A moment bootstrap for the spinless t–V model on a chain with four-rings, hexagons and four sites per cell at n = 1/2

Spinless fermions move on an infinite one-dimensional lattice with sites A, B, C and D in each cell. Each cell's bonds, with the far end's cell offset in brackets, are of five types:
  α: A–D, B–C
  β: B–D
  γ: A–C(1)
  δ: C–A(1)
  ζ: D–B(1)
Each site has three bonds.

  H = Σ_bonds [−t T_ij + V q_i q_j],

with T_ij = c†_i c_j + h.c. and q_i = n_i − ½. Here t = 1 and V = −1. There are n = 1/2 fermions per site, or 2 per cell, and e is the ground-state energy per site. Which families of operators raise the lower bound on e most?

Bounds on e are rounded outwards (lower ones down, upper ones up), and a tiny safety margin can shift even round values. Gaps and percentages come from the rounded bounds.

For any operators O_a, the matrix ⟨O_a† O_b⟩ is positive semidefinite. The expectation values (moments) of a ground state averaged over the symmetries of H, particle–hole included, obey this. So the least energy of all symmetric moments that do, and that have the given density, is a lower bound, which a sum of squares certifies. Sites are named by position, so B1 is site B of cell 1. The equations of motion
  [c(A1), H] = −[c(C0) + c(D1) + c(C2)] − [q(C0) + q(D1) + q(C2)] c(A1),
  [c(B1), H] = −[c(D0) + c(C1) + c(D1)] − [q(D0) + q(C1) + q(D1)] c(B1)
suggest which O to try.

Positive density matrices on single bonds, kept throughout, give e ≥ −1.12501. At that optimum the amplitudes g = ⟨c†_i c_j⟩ around site A have Σg² = 3 × 0.500² ≈ 0.750, above Pauli's limit ⟨n⟩(1 − ⟨n⟩) = 0.500 × 0.500 ≈ 0.250. Operators are taken from windows: those of radius 0 to 5, counted in bonds, around the site B0 hold 1, 4, 9, 15, 21 and 28 sites. Taking as O every c_i and c†_i in the largest window gives −0.75048. With windows of radius 0, 1, 2, 3 and 5 this bound is −1.12501, −0.93119, −0.77050, −0.75626 and −0.75048.

Upper bounds come from trial states. Uncorrelated sites, filled at random, have energy 0. A Hartree–Fock state with about equal densities on equivalent sites gives e ≤ −0.65059. Matrix-product states of bond dimension 16, 40 and 100 give e ≤ −0.66343, −0.66754 and −0.66831. A gap is the distance from a lower bound to −0.66831, relative to the energy 0.66831 gained over the uncorrelated sites.

Each round now tries every remaining family and keeps the best. One-site operators fill the window of radius 4, and the others that of radius 3, which has 18 bonds. Here a pair i, j is a bond; a triple i, j, k is any three connected sites; l is two bonds from i. Adjoints are included. The 6-site ρ is the density matrix of the sites A0 D0 B1 C1 D1 A2. A ground state also has ⟨[H, O]⟩ = 0, which is tried for number-conserving O of low degree whose equation needs no new moments. Trials above a size limit were skipped. Each entry is the rise of the rounded lower bound, in percent of the distance 0.08217 from −0.75048 to the upper bound, and 0 stands for anything under 0.05.
family | new moments at first | round 1 | round 2 | round 3 | round 4 | round 5 | round 6
{n_i, c†_i c_j} | 154 | 8.6 | 3.6 | 0 | 0.1 | 0.2 | kept
c_i c_j | 58 | 0 | 0 | 0 | 0 | 0 | 0
q_i c_j | 214 | 56.6 | kept | kept | kept | kept | kept
q_i q_j | 56 | 0 | 0 | 0 | 0 | 0 | 0
c†_i c_j c_k | 913 | 27.3 | 18.3 | not tried | not tried | not tried | not tried
q_i q_j c_k | 1025 | 4.0 | 17.1 | not tried | not tried | not tried | not tried
c_i c_j c_k | 129 | 0 | 0 | 0 | 0 | 0 | 0
c†_i c_l | 259 | 0 | 0 | 0 | 0 | 0 | 0.9
c_i c_l | 144 | 0 | 0 | 0 | 0 | 0 | 0
q_i c_l | 434 | 0 | 18.9 | kept | kept | kept | kept
6-site ρ | 232 | 51.9 | 10.7 | 2.6 | kept | kept | kept
⟨[H, O]⟩ = 0 | 0 | no equations | 0.2 | 0.1 | 0.2 | kept | kept
Once q_i c_j is in, the gain from q_i c_l grows from 0% to 18.9%. Once q_i c_j is in, the gain from q_i q_j c_k grows from 4.0% to 17.1%. Most of what 6-site ρ offered in round 1 is also supplied by q_i c_j.

In the ladder each row adds to those above it. The last columns are some uncertified means at one optimum. Sums and limits use their unrounded values.
added | moments | largest matrix | seconds for this solve alone | lower bound | gap | T_ij on α | q_i q_j on α | T_ij on β | T_ij on γ | T_ij on ζ | Σg² | Pauli's limit
bonds only | 10 | 2 | <0.1 | −1.12501 | 68% | 1.000 | −0.250 | 1.000 | 1.000 | 1.000 | 0.750 | 0.250
c_i | 44 | 28 | <0.1 | −0.75048 | 12% | 0.441 | 0.029 | 0.656 | 0.386 | 0.406 | 0.199 | 0.250
q_i c_j | 258 | 64 | <0.1 | −0.70395 | 5.3% | 0.437 | 0.010 | 0.545 | 0.437 | 0.439 | 0.171 | 0.250
q_i c_l | 923 | 118 | 0.7 | −0.68842 | 3.0% | 0.437 | −0.004 | 0.558 | 0.436 | 0.435 | 0.174 | 0.250
6-site ρ | 1076 | 118 | 1 | −0.68630 | 2.7% | 0.436 | −0.007 | 0.570 | 0.437 | 0.435 | 0.177 | 0.250
⟨[H, O]⟩ = 0 | 1076 | 118 | 0.7 | −0.68617 | 2.7% | 0.434 | −0.007 | 0.573 | 0.438 | 0.437 | 0.177 | 0.250
{n_i, c†_i c_j} | 1190 | 118 | 0.9 | −0.68597 | 2.6% | 0.435 | −0.008 | 0.575 | 0.436 | 0.437 | 0.177 | 0.250
c†_i c_l | 1485 | 118 | 2 | −0.68523 | 2.5% | 0.438 | −0.010 | 0.576 | 0.435 | 0.435 | 0.178 | 0.250

From the bound −0.68523 after round 6, leaving out c_i costs 0.01295; q_i c_j costs 0.00889; q_i c_l costs 0.00456; {n_i, c†_i c_j} costs 0.00094; 6-site ρ costs 0.00076; c†_i c_l costs 0.00074; ⟨[H, O]⟩ = 0 costs 0.00028.

The gap 0.01692 of the best bound splits among the terms of H by the difference of their uncertified means:
term | coefficient per site | mean in the bound | in the best trial state | part of the gap
T_ij on α bonds | −0.5 | 0.4377 | 0.4529 | −0.0076
q_i q_j on α bonds | −0.5 | −0.0097 | −0.0274 | 0.0089
T_ij on β bonds | −0.25 | 0.5760 | 0.5941 | −0.0045
q_i q_j on β bonds | −0.25 | −0.0597 | −0.0742 | 0.0036
T_ij on γ bonds | −0.25 | 0.4347 | 0.3911 | 0.0109
q_i q_j on γ bonds | −0.25 | −0.0083 | −0.0135 | 0.0013
T_ij on δ bonds | −0.25 | 0.5747 | 0.6121 | −0.0094
q_i q_j on δ bonds | −0.25 | −0.0588 | −0.0809 | 0.0055
T_ij on ζ bonds | −0.25 | 0.4354 | 0.4103 | 0.0063
q_i q_j on ζ bonds | −0.25 | −0.0091 | −0.0168 | 0.0019

Result: −0.68523 ≤ e ≤ −0.66831, a gap of 2.5%. The best mean-field energy found, −0.65059, is too high by 0.01772 to 0.03464.